Lattice gas on the oblique lattice, with V₁, V₂, V₃, V₅ and V₅′

The infinite oblique lattice consists of the integer points (x, y), with metric R² = 3x² + 2xy + 4y². Each site has an occupation n = 0 or 1, and H = Σ V nᵢnⱼ, counting each pair once, with couplings labelled by symmetry class.

class | R² | example | pairs per site
1 | 3 | (0,0) to (1,0) | 1
2 | 4 | (0,0) to (0,1) | 1
3 | 5 | (1,0) to (0,1) | 1
5 | 12 | (2,0) to (0,1), no site at its midpoint | 1
5′ | 12 | (0,0) to (2,0), a site at its midpoint | 1

Bound the least energy per site E₀ at each density θ from 0 to 1/2, for (V₁, V₂, V₃, V₅, V₅′) = (4, −3, 3, −1, 2), (20, 7, 13, 7, 7), (12, 8, 8, 7, 5) and (5, 4, 3, 1, 1).

With spatial averages θ = ⟨n⟩ and P = ⟨nᵢnⱼ⟩, the energy per site is E = V₁P₁ + V₂P₂ + V₃P₃ + V₅P₅ + V₅′P₅′. An inequality that holds in every state of a small cluster can be averaged over all the cluster's symmetry images. That makes it a linear constraint on these moments in any configuration, periodic or not. Below, a, b, c, … are the values on a cluster's sites, in order, and brackets give the classes of their pairs. Coexisting domains of two structures attain the chord between their points (θ, E). Kanamori's method proves a chord to be E₀ by writing E minus the chord as a sum of nonnegative terms.

For (4, −3, 3, −1, 2), E = 4P₁ − 3P₂ + 3P₃ − P₅ + 2P₅′. A search of periodic cells suggests these structures, with moments (θ, P₁, P₂, P₃, P₅, P₅′):
I: the empty lattice; (0, 0, 0, 0, 0, 0); E = 0
II: particles only where x ≡ 0 mod 3 (3-site cell); (1/3, 0, 1/3, 0, 0, 0); E = −1
III: particles only where x ≡ 0 mod 2 (2-site cell); (1/2, 0, 1/2, 0, 1/2, 1/2); E = −1

On the pair a (0,0), b (0,1) [in class 2], L₁ = ⟨b(1−a)⟩ = θ − P₂ ≥ 0.
On the triangle a (0,0), b (2,0), c (0,1) [ac in class 2; bc in 5; ab in 5′], the integer N = a+b−c has ⟨N⟩ = θ and ⟨N²⟩ = 3θ − 2P₂ − 2P₅ + 2P₅′, so N(N−1) ≥ 0 gives L₂ = θ − P₂ − P₅ + P₅′ ≥ 0.
Chord I–II is exact, as E + 3θ = 2L₁ + L₂ + 4P₁ + 3P₃ + P₅′ ≥ 0.
On (0,0), (1,0), (2,0) [ab, bc in 1; ac in 5′], (a+b+c−1)(a+b+c−2) ≥ 0 gives L₃ = 1 − 3θ + 2P₁ + P₅′ ≥ 0.
Chord II–III is exact, as E + 1 = 2L₁ + L₂ + L₃ + 2P₁ + 3P₃ ≥ 0.

So at chemical potential μ the ground state has θ = 1/3 for −3 < μ < 0. A linear program at fixed θ also bounds E₀, starting from the range that the one-site moment leaves each term alone (Fréchet's inequalities). The table gives its bound at the θ of II and III as larger clusters are admitted, and the worst gap there, relative to the 9/4 by which III beats a random arrangement with the same θ, which has E = 5/4.

θ | 1/3 | 1/2 | gap
each term alone (Fréchet) | −4/3 | −2 | 44%
plus L on ≤ 3 sites | −1 | −1 | 0

For (20, 7, 13, 7, 7), E = 20P₁ + 7P₂ + 13P₃ + 7P₅ + 7P₅′. The candidates are:
I: θ = 0, E = 0
IV: particles only where x − y ≡ 0 mod 4 (4-site cell); (1/4, 0, 0, 0, 0, 0); E = 0
V: particles only where x − y ≡ 0 mod 3 (3-site cell); (1/3, 0, 0, 0, 1/3, 0); E = 7/3
VI: particles only where x − y ≡ 0, 1 mod 4 (4-site cell); (1/2, 1/4, 1/4, 0, 1/4, 0); E = 17/2

Chord I–IV is exact, as E = 20P₁ + 7P₂ + 13P₃ + 7P₅ + 7P₅′ ≥ 0.
On a (0,0), b (1,0), c (2,0), d (0,1) [ab, bc in 1; ad in 2; bd in 3; cd in 5; ac in 5′], N = a+b+c+d has ⟨N⟩ = 4θ and ⟨N²⟩ = 4θ + 4P₁ + 2P₂ + 2P₃ + 2P₅ + 2P₅′, so (N−1)(N−2) ≥ 0 gives L₄ = 1 − 4θ + 2P₁ + P₂ + P₃ + P₅ + P₅′ ≥ 0.
Chord IV–V is exact, as E − (28θ − 7) = 7L₄ + 6P₁ + 6P₃ ≥ 0.
On the parallelogram a (0,0), b (1,0), c (−1,1), d (0,1) [ab, cd in 1; ad in 2; ac, bd in 3; bc in 5], N = a+b+c+d has ⟨N⟩ = 4θ and ⟨N²⟩ = 4θ + 4P₁ + 2P₂ + 4P₃ + 2P₅, so (N−1)(N−2) ≥ 0 gives L₅ = 1 − 4θ + 2P₁ + P₂ + 2P₃ + P₅ ≥ 0.
Chord V–VI is exact, as E − (37θ − 10) = 3L₃ + L₄ + 6L₅ + 3P₅′ ≥ 0.
So θ = 1/4 for 0 < μ < 28 and θ = 1/3 for 28 < μ < 37. At θ = 1/2 the linear program's bound, with Fréchet's inequalities always kept, drops from 17/2 to 8 without L₃, 33/4 without L₄ and 7 without L₅. No other single L matters there.

For (12, 8, 8, 7, 5), E = 12P₁ + 8P₂ + 8P₃ + 7P₅ + 5P₅′. The candidates are:
I: θ = 0, E = 0
IV: θ = 1/4, E = 0
VII: particles only where x − 2y ≡ 0, 1 mod 6 (6-site cell); (1/3, 1/6, 0, 0, 0, 0); E = 2
VIII: particles only where x + y ≡ 0 mod 2 (2-site cell); (1/2, 0, 0, 1/2, 0, 1/2); E = 13/2

Chord I–IV is exact, as E = 12P₁ + 8P₂ + 8P₃ + 7P₅ + 5P₅′ ≥ 0.
Chord IV–VII is exact, as E − (24θ − 6) = 4L₄ + 2L₅ + 2P₂ + P₅ + P₅′ ≥ 0.
On the sites of L₂, (a+b+c−1)(a+b+c−2) ≥ 0 gives L₆ = 1 − 3θ + P₂ + P₅ + P₅′ ≥ 0.
Chord VII–VIII is exact, as E − (27θ − 7) = 4L₄ + 2L₅ + L₆ + P₂ ≥ 0.
So θ = 1/4 for 0 < μ < 24 and θ = 1/3 for 24 < μ < 27. At θ = 1/2 the linear program's bound drops from 13/2 to 11/2 without L₅ and 6 without L₆. No other single L matters there.

For (5, 4, 3, 1, 1), E = 5P₁ + 4P₂ + 3P₃ + P₅ + P₅′. The candidates are:
I: θ = 0, E = 0
IV: θ = 1/4, E = 0
V: θ = 1/3, E = 1/3
VIII: θ = 1/2, E = 2

Chord I–IV is exact, as E = 5P₁ + 4P₂ + 3P₃ + P₅ + P₅′ ≥ 0.
Chord IV–V is exact, as E − (4θ − 1) = L₅ + 3P₁ + 3P₂ + P₃ + P₅′ ≥ 0.
On (0,0), (1,0), (0,1) [ab in 1; ac in 2; bc in 3], (a+b+c−1)(a+b+c−2) ≥ 0 gives L₇ = 1 − 3θ + P₁ + P₂ + P₃ ≥ 0.
Chord V–VIII is exact, as E − (10θ − 3) = L₄ + 2L₇ + P₁ + P₂ ≥ 0.
So θ = 1/4 for 0 < μ < 4 and θ = 1/3 for 4 < μ < 10. At θ = 1/2 the linear program's bound drops from 2 to 7/4 without L₇. No other single L matters there.

The searches whose results were kept took under 0.01 s, with candidate clusters and inequalities already listed.